Testing a trial state with one node for a cosh-type well on the line

A particle on the line has H = −d²/dx² + V with V = cosh²x − 12 sech²x (ħ²/2m = 1). E₀ < E₁ < … are its levels among even states. Put y = sech²x ∈ (0, 1], so that y′ = −2y tanh x, tanh²x = 1 − y and V = 1/y − 12y. The state ψ = (y − 15/16)φ with φ = sech³x has as many nodes as the eigenfunction of E₁, and mean energy C. Prove or refute the claim E₁ ≤ C.

Bounds are rounded outwards (lower ones down, upper ones up), and C is rounded towards E₁. Gaps and percentages come from the rounded numbers as printed.

The variational principle covers the trial state only if it is orthogonal to the exact lowest state. Here ψ′/φ = (45/16 − 5y) tanh x. Averaging over the normalized φ², ⟨yⁿ⁺¹⟩/⟨yⁿ⟩ = 2(n + 3)/(2n + 7), so ⟨1/y⟩ = 5/4, ⟨y⟩ = 6/7, ⟨y²⟩ = 16/21 and ⟨y³⟩ = 160/231. Then
  norm = ⟨225/256 − 15y/8 + y²⟩ = 225/256 − 45/28 + 16/21 = 181/5376
  kinetic = ⟨2025/256 − 9225y/256 + 425y²/8 − 25y³⟩ = 2025/256 − 27675/896 + 850/21 − 4000/231 = 10825/59136
  potential = ⟨225/(256y) − 15/8 − 611y/64 + 45y²/2 − 12y³⟩ = 1125/1024 − 15/8 − 1833/224 + 120/7 − 640/77 = −10111/78848
so C = (10825/59136 − 10111/78848)/(181/5376) = 12967/7964 < 1.63.

Let ξ = P exp(−∫W dx) have one node in x > 0. States that vanish at ξ's node form a subspace of codimension one, on which Barta's argument works on each side, so E₁ ≥ inf U with U = Hξ/ξ = V + W′ − W² + (2WP′ − P″)/P. W is chosen to cancel the pole, and primes mean d/dx. Take P = y − 5/6 and W = (7/3 − y) tanh x. Then
  2WP′ − P″ = −40y/3 + 58y²/3 − 4y³ = (16y − 4y²)(y − 5/6)
  V + W′ − W² = 1/y − 49/9 + 22y/9 − 26y²/3 + y³
  U = 1/y − 49/9 + 166y/9 − 38y²/3 + y³
  y(U − 1039/450) = 1 − 1163y/150 + 166y²/9 − 38y³/3 + y⁴ = (y − 3/10)²[(1 − y)(166/15 − y) + 13/300] + (1/225)(y − 3/20)² ≥ 0
so E₁ ≥ 1039/450 > 2.30. That exceeds C, so the claim is false.

A second Ritz value is always an upper bound. Take φ = (sech x)^(5/2) and the orthogonal χ = (y − 5/6)φ. Matrix elements are taken as (g, Hh) = ∫(g′h′ + Vgh). Averaging over the normalized φ², ⟨yⁿ⁺¹⟩/⟨yⁿ⟩ = (2n + 5)/(2(n + 3)), so ⟨1/y⟩ = 4/3, ⟨y⟩ = 5/6, ⟨y²⟩ = 35/48 and ⟨y³⟩ = 21/32. Then
  (φ, Hφ) = ⟨1/y + 25/4 − 73y/4⟩ = 4/3 + 25/4 − 365/24 = −61/8
  (φ, Hχ) = ⟨−5/(6y) − 101/24 + 635y/24 − 93y²/4⟩ = −10/9 − 101/24 + 3175/144 − 1085/64 = −43/192
  (χ, Hχ) = ⟨25/(36y) + 385/144 − 4381y/144 + 59y² − 129y³/4⟩ = 25/27 + 385/144 − 21905/864 + 2065/48 − 2709/128 = 119/1152
  ‖χ‖² = ⟨25/36 − 5y/3 + y²⟩ = 25/36 − 25/18 + 35/48 = 5/144
The Ritz values solve (E + 61/8)(E − 119/40) = 1849/1280, so E₀ ≤ −93/40 − √((53/10)² + 1849/1280) < −7.75 and E₁ ≤ −93/40 + √((53/10)² + 1849/1280) < 3.11.

So 2.30 ≤ E₁ ≤ 3.11, a gap of 7.6% of the spacing E₁ − E₀ (10.6). Numerically (uncertified) E₁ ≈ 2.828. On the same scale the lower bound misses it by 5.0%, and the upper by 2.7%.